He₂³⁺ at a bond length of 4, lowest δg state: a moment bootstrap for the energy, and which identities to add

An electron moves around two fixed nuclei on the z axis: A, of charge 2, at z = −2, and B, of charge 2, at z = 2. Its distances are a from A and b from B. E is the lowest level with angular momentum 2 about the z axis. In atomic units, without the constant Coulomb energy between A and B,
  H = −∇²/2 + V, with V = −2/a − 2/b.
A large variational calculation gives E ≈ −0.642907 (computed), and the continuum for this symmetry starts at 0. The task is to prove a lower bound without a basis set.

Use the prolate spheroidal coordinates λ = (a + b)/4 and μ = (a − b)/4, and let p = λ² − μ², so that λ ≥ 1, −1 ≤ μ ≤ 1 and V = −2λ/p. The lowest state is unique and has no nodes beyond those that its symmetry forces, so it is χ times a function of λ and μ that is even in μ, where χ = (x + iy)². As ∇²χ = 0, ∇²(χf) = χΔf, where Δf = ∇²f + 2∇χ·∇f/χ. Then
  |∇λ|² = (λ² − 1)/(4p), |∇μ|² = (1 − μ²)/(4p), ∇λ·∇μ = 0, Δλ = 3λ/(2p), Δμ = −3μ/(2p).

Let ψ be the lowest state, ⟨X⟩ the mean of X with weight |ψ|², and g = ∇ ln(ψ/χ). For any function f, ⟨f(H − E)⟩ = 0, which after integrating by parts reads
  ⟨f|g|²/2 + f(V − E) − Δf/4⟩ = 0.
For any vector field Y, integrating by parts gives
  ⟨Y·g + div Y/2⟩ = 0,
where div includes the weight |χ|², so that div(h∇v) = ∇h·∇v + hΔv. Here Y and ∇f must stay bounded near the charges, have no jumps, and grow at most like a power, so that no boundary term is left. The bootstrap keeps a few of these identities, forgets that they come from a wave function, and allows any probability distribution of the configuration and of g that satisfies them. The bound is the lowest energy of any allowed distribution. An identity that this distribution already satisfies can't improve it alone. One that it violates may not either, if other distributions tie with it. To prove a bound, add the identities with multipliers, so that f and Y become sums. Completing the square in g gives
  ⟨f(V − E) − Δf/4 + div Y/2 − |Y|²/(2f)⟩ ≤ 0, provided that f ≥ 0.
So if the function in these brackets is nowhere negative with E₀ in place of E, then (E − E₀)⟨f⟩ ≥ 0, and E ≥ E₀. “Proved” means that this was verified rigorously for all configurations by Bernstein subdivision. Proved bounds are rounded down, and the gaps and their percentages come from the bounds and E as printed. Limits are for ε → 0⁺, and a vanishing probability can still add to a mean that is large there. The distributions are rounded, so they meet even the kept identities only to within about 3% of their terms.

Each round scans a list of 22 simple identities for single additions, taking each f with its matching Y. It also looks for groups, by adding all the identities up to some degree and, if they gain, dropping the least useful in turn. It sets aside additions that gain too little, are numerically doubtful, or would bring more than 6 new identities or 17 in all. Of the rest it keeps the one with the largest estimate of ln(old gap/new gap)/(n + 1), even if another has a better bound. Here n is the number of identities added, and the gap is to the computed E. Any other additions shown are picked afterwards, and only if their bounds are worse and don't nearly tie. The tests on the distributions also come afterwards, and play no part in the choice.

Start with (1) and (2):
  (1) f = 1: ⟨|g|²⟩/2 − 2⟨λ/p⟩ − E = 0.
  (2) Y = ∇λ: ⟨∇λ·g⟩ + 3⟨λ/p⟩/4 = 0.
With f = 1 and Y = 2.67∇λ, E ≥ −0.9 is proved, which leaves a gap of 0.26 to the computed E.
The allowed distribution with the lowest energy is about this one (computed), which no wave function has:
  probability 1 at λ = 3, μ = 1 (on the axis, 4.0 from B), with g = −2.67∇λ
  probability ε at λ = 1 + ε, μ = 1 (at B), with g = −2.67∇λ

Round 1. Some of the candidate identities, tested on this distribution with E = −0.9:
  (3) f = λ: ⟨λ|g|²⟩/2 − 3⟨λ/p⟩/8 − 2⟨λ²/p⟩ − E⟨λ⟩ = 0.
    Here the left side is 2.67 − 0.33 − 3.25 + 2.70 ≈ 1.79.
  (4) Y = λ∇λ: ⟨λ∇λ·g⟩ + 7⟨λ²/p⟩/8 − ⟨1/p⟩/8 = 0.
    Here the left side is −2.00 + 1.42 − 0.08 ≈ −0.66.
  (5) Y = μ∇μ: ⟨μ∇μ·g⟩ + ⟨1/p⟩/8 − 7⟨μ²/p⟩/8 = 0.
    Here the left side is 0 + 0.078 − 0.547 ≈ −0.469.
Adding identities to those kept so far would give (computed):
  (3) and (4): no gain (meaning under about 1% of what is left to gain)
  (5): E ≥ −0.651
Keep (5). With f = 1 and Y = 2.08∇λ − 0.8μ∇μ, E ≥ −0.6514 is proved, which leaves a gap of 0.0085.
The allowed distribution with the lowest energy is about this one (computed), which no wave function has:
  probability 1 at λ = 1.96, μ = 0.42 (3.1 from B), with g = −2.08∇λ + 0.34∇μ

Round 2. Some of the candidate identities, tested on this distribution with E = −0.6514:
  (6) Y = μ²∇λ: ⟨μ²∇λ·g⟩ + 3⟨λμ²/p⟩/4 = 0.
    Here the left side is −0.0711 + 0.0707 ≈ −0.0004.
  (7) Y = λμ∇μ: ⟨λμ∇μ·g⟩ + ⟨λ/p⟩/8 − 7⟨λμ²/p⟩/8 = 0.
    Here the left side is 0.0157 + 0.0668 − 0.0825 ≈ 0.0000.
  (3) as above.
    Here the left side is 0.83 − 0.20 − 2.10 + 1.28 ≈ −0.19.
  (4) as above.
    Here the left side is −0.790 + 0.917 − 0.034 ≈ 0.093.
Adding identities to those kept so far would give (computed):
  (6): no gain
  (7): no gain
  (3) and (4): E ≥ −0.6482
Keep (3) and (4). Leaving one of them out would give, for example (computed):
  (3) alone: no gain
With f = 1 + 0.352λ and Y = (2.1 + 0.8λ)∇λ − 1.33μ∇μ, E ≥ −0.6484 is proved, which leaves a gap of 0.0055.
The allowed distribution with the lowest energy is about this one (computed), which no wave function has:
  probability 0.914 at λ = 1.85, μ = 0.36 (3.0 from B), with g = −2.17∇λ + 0.29∇μ
  probability 0.086 at λ = 2.86, μ = 1 (on the axis, 3.7 from B), with g = −2.19∇λ + 0.663∇μ
  probability 0.13ε at λ = 1/ε + 1, μ = 1 (far away, on the axis, on the side of B), with g = −2.27∇λ

Round 3. Some of the candidate identities, tested on this distribution with E = −0.6484:
  (8) f = λ²: ⟨λ²|g|²⟩/2 + ⟨1/p⟩/8 − 7⟨λ²/p⟩/8 − 2⟨λ³/p⟩ − E⟨λ²⟩ = 0.
    Here the left side tends to +∞.
  (9) Y = λ²∇λ: ⟨λ²∇λ·g⟩ + ⟨λ³/p⟩ − ⟨λ/p⟩/4 = 0.
    Here the left side tends to −∞.
  (6) as above.
    Here the left side is −0.0944 + 0.0756 ≈ −0.0188.
  (10) f = μ²: ⟨μ²|g|²⟩/2 − ⟨1/p⟩/8 + 7⟨μ²/p⟩/8 − 2⟨λμ²/p⟩ − E⟨μ²⟩ = 0.
    Here the left side is 0.103 − 0.036 + 0.042 − 0.202 + 0.133 ≈ 0.040.
Adding identities to those kept so far would give (computed):
  (8) and (9): E ≥ −0.6442
  (6): E ≥ −0.6473
  (6) and (10): E ≥ −0.6467
Keep (8) and (9). With f = 1 − 0.023λ + 0.007λ² and Y = (1.8134 + 0.13λ − 0.01λ²)∇λ − 0.78μ∇μ, E ≥ −0.64424 is proved, which leaves a gap of 0.0013.
The allowed distribution with the lowest energy is about this one (computed), which no wave function has:
  probability 0.58 at λ = 1.64, μ = 0.41 (2.5 from B), with g = −2.04∇λ + 0.33∇μ
  probability 0.42 at λ = 2.79, μ = 0.46 (4.7 from B), with g = −2.12∇λ + 0.36∇μ

Round 4. Some of the candidate identities, tested on this distribution with E = −0.64424:
  (11) Y = μ³∇μ: ⟨μ³∇μ·g⟩ + 3⟨μ²/p⟩/8 − 9⟨μ⁴/p⟩/8 = 0.
    Here the left side is 0.0015 + 0.0189 − 0.0101 ≈ 0.0103.
  (6) as above.
    Here the left side is −0.0755 + 0.0721 ≈ −0.0034.
Adding identities to those kept so far would give (computed):
  (11): E ≥ −0.64355
  (6): E ≥ −0.64420
Keep (11). With f = 1 − 0.026λ + 0.006λ² and Y = (1.80947 + 0.125λ − 0.013λ²)∇λ + (0.065μ³ − 0.772μ)∇μ, E ≥ −0.64358 is proved, which leaves a gap of 0.00067.
The allowed distribution with the lowest energy is about this one (computed), which no wave function has:
  probability 0.564 at λ = 1.65, μ = 0.36 (2.6 from B), with g = −2.03∇λ + 0.28∇μ
  probability 0.39 at λ = 2.78, μ = 0.36 (4.8 from B), with g = −2.11∇λ + 0.28∇μ
  probability 0.038 at λ = 2.9, μ = 1 (on the axis, 3.8 from B), with g = −2.12∇λ + 0.725∇μ
  probability 0.008 at λ = 1.5, μ = 1 (on the axis, 1.0 from B), with g = −2.02∇λ + 0.726∇μ

Round 5. Some of the candidate identities, tested on this distribution with E = −0.64358:
  (12) f = λ³: ⟨λ³|g|²⟩/2 + 3⟨λ/p⟩/8 − 3⟨λ³/p⟩/2 − 2⟨λ⁴/p⟩ − E⟨λ³⟩ = 0.
    Here the left side is 5.5 + 0.2 − 3.3 − 10.1 + 7.6 ≈ −0.1.
  (13) Y = λ³∇λ: ⟨λ³∇λ·g⟩ + 9⟨λ⁴/p⟩/8 − 3⟨λ²/p⟩/8 = 0.
    Here the left side is −5.27 + 5.71 − 0.39 ≈ 0.05.
  (14) Y = λ²μ∇μ: ⟨λ²μ∇μ·g⟩ + ⟨λ²/p⟩/8 − 7⟨λ²μ²/p⟩/8 = 0.
    Here the left side is 0.022 + 0.131 − 0.162 ≈ −0.009.
  (10) as above.
    Here the left side is 0.076 − 0.035 + 0.041 − 0.179 + 0.109 ≈ 0.012.
  (6) as above.
    Here the left side is −0.0724 + 0.0671 ≈ −0.0053.
Adding identities to those kept so far would give (computed):
  (12) and (13): E ≥ −0.64322
  (14): E ≥ −0.64353
  (6) and (10): E ≥ −0.64352
  (6): E ≥ −0.64353
Keep (12) and (13). Leaving one of them out would give, for example (computed):
  (12) alone: no gain
With f = 1 + 0.5782λ − 0.2515λ² + 0.0353λ³ and Y = (1.9182 + 1.3λ − 0.55λ² + 0.08λ³)∇λ + (0.091μ³ − 1.1297μ)∇μ, E ≥ −0.64323 is proved, which leaves a gap of 0.00032.
The allowed distribution with the lowest energy is about this one (computed), which no wave function has:
  probability 0.436 at λ = 2.69, μ = 0.29 (4.8 from B), with g = −2.1∇λ + 0.23∇μ
  probability 0.43 at λ = 1.69, μ = 0.45 (2.5 from B), with g = −2.05∇λ + 0.35∇μ
  probability 0.1 at λ = 1.4, μ = 0 (in the midplane), with g = −2.04∇λ
  probability 0.024 at λ = 1.9, μ = 1 (on the axis, 1.8 from B), with g = −2.06∇λ + 0.725∇μ
  probability 0.01 at λ = 4.3, μ = 1 (on the axis, 6.6 from B), with g = −2.25∇λ + 0.63∇μ
  probability 0.046ε³ at λ = 1/ε + 1, μ = 0 (far away, in the midplane), with g = −2.27∇λ

Round 6. Some of the candidate identities, tested on this distribution with E = −0.64323:
  (6) as above.
    Here the left side is −0.0660 + 0.0669 ≈ 0.0009.
  (10) as above.
    Here the left side is 0.069 − 0.035 + 0.042 − 0.178 + 0.101 ≈ −0.001.
  (7) as above.
    Here the left side is 0.0111 + 0.0662 − 0.0780 ≈ −0.0007.
  (15) f = λμ²: ⟨λμ²|g|²⟩/2 − ⟨λ/p⟩/8 + ⟨λμ²/p⟩/2 − 2⟨λ²μ²/p⟩ − E⟨λμ²⟩ = 0.
    Here the left side is 0.154 − 0.066 + 0.045 − 0.349 + 0.215 ≈ −0.001.
  (14) as above.
    Here the left side is 0.021 + 0.131 − 0.153 ≈ −0.001.
  (16) f = λμ⁴: ⟨λμ⁴|g|²⟩/2 − 3⟨λμ²/p⟩/4 + 15⟨λμ⁴/p⟩/8 − 2⟨λ²μ⁴/p⟩ − E⟨λμ⁴⟩ = 0.
    Here the left side is 0.066 − 0.067 + 0.061 − 0.132 + 0.081 ≈ 0.009.
  (17) Y = λμ⁴∇λ: ⟨λμ⁴∇λ·g⟩ + 7⟨λ²μ⁴/p⟩/8 − ⟨μ⁴/p⟩/8 = 0.
    Here the left side is −0.0622 + 0.0576 − 0.0021 ≈ −0.0067.
Adding identities to those kept so far would give (computed):
  (6): no gain
  (7), (10), (14), (15), (16) and (17): E ≥ −0.64303
  (14): no gain
  (6) and (10): no gain
  (7): no gain
Keep (7), (10), (14), (15), (16) and (17). Leaving one of them out would give, for example (computed):
  (7), (10), (14), (15) and (17) alone: E ≥ −0.64309
  (7), (10), (14), (15) and (16) alone: E ≥ −0.64310
With f = 1 + 1.37632λ − 0.55508λ² − 0.08μ² + 0.0717λ³ + 0.03λμ² − 0.018λμ⁴ and Y = (2.0749 + 2.841λ − 1.17λ² + 0.16λ³ − 0.06λμ⁴)∇λ + (−0.8232μ − 0.85λμ + 0.2λ²μ + 0.11μ³)∇μ, E ≥ −0.643029 is proved, which leaves a gap of 0.00012.
One more round was tried, but did not end in a better proved bound.

With 16 identities, the gap is 0.047% of the first one, and 0.019% of the binding energy.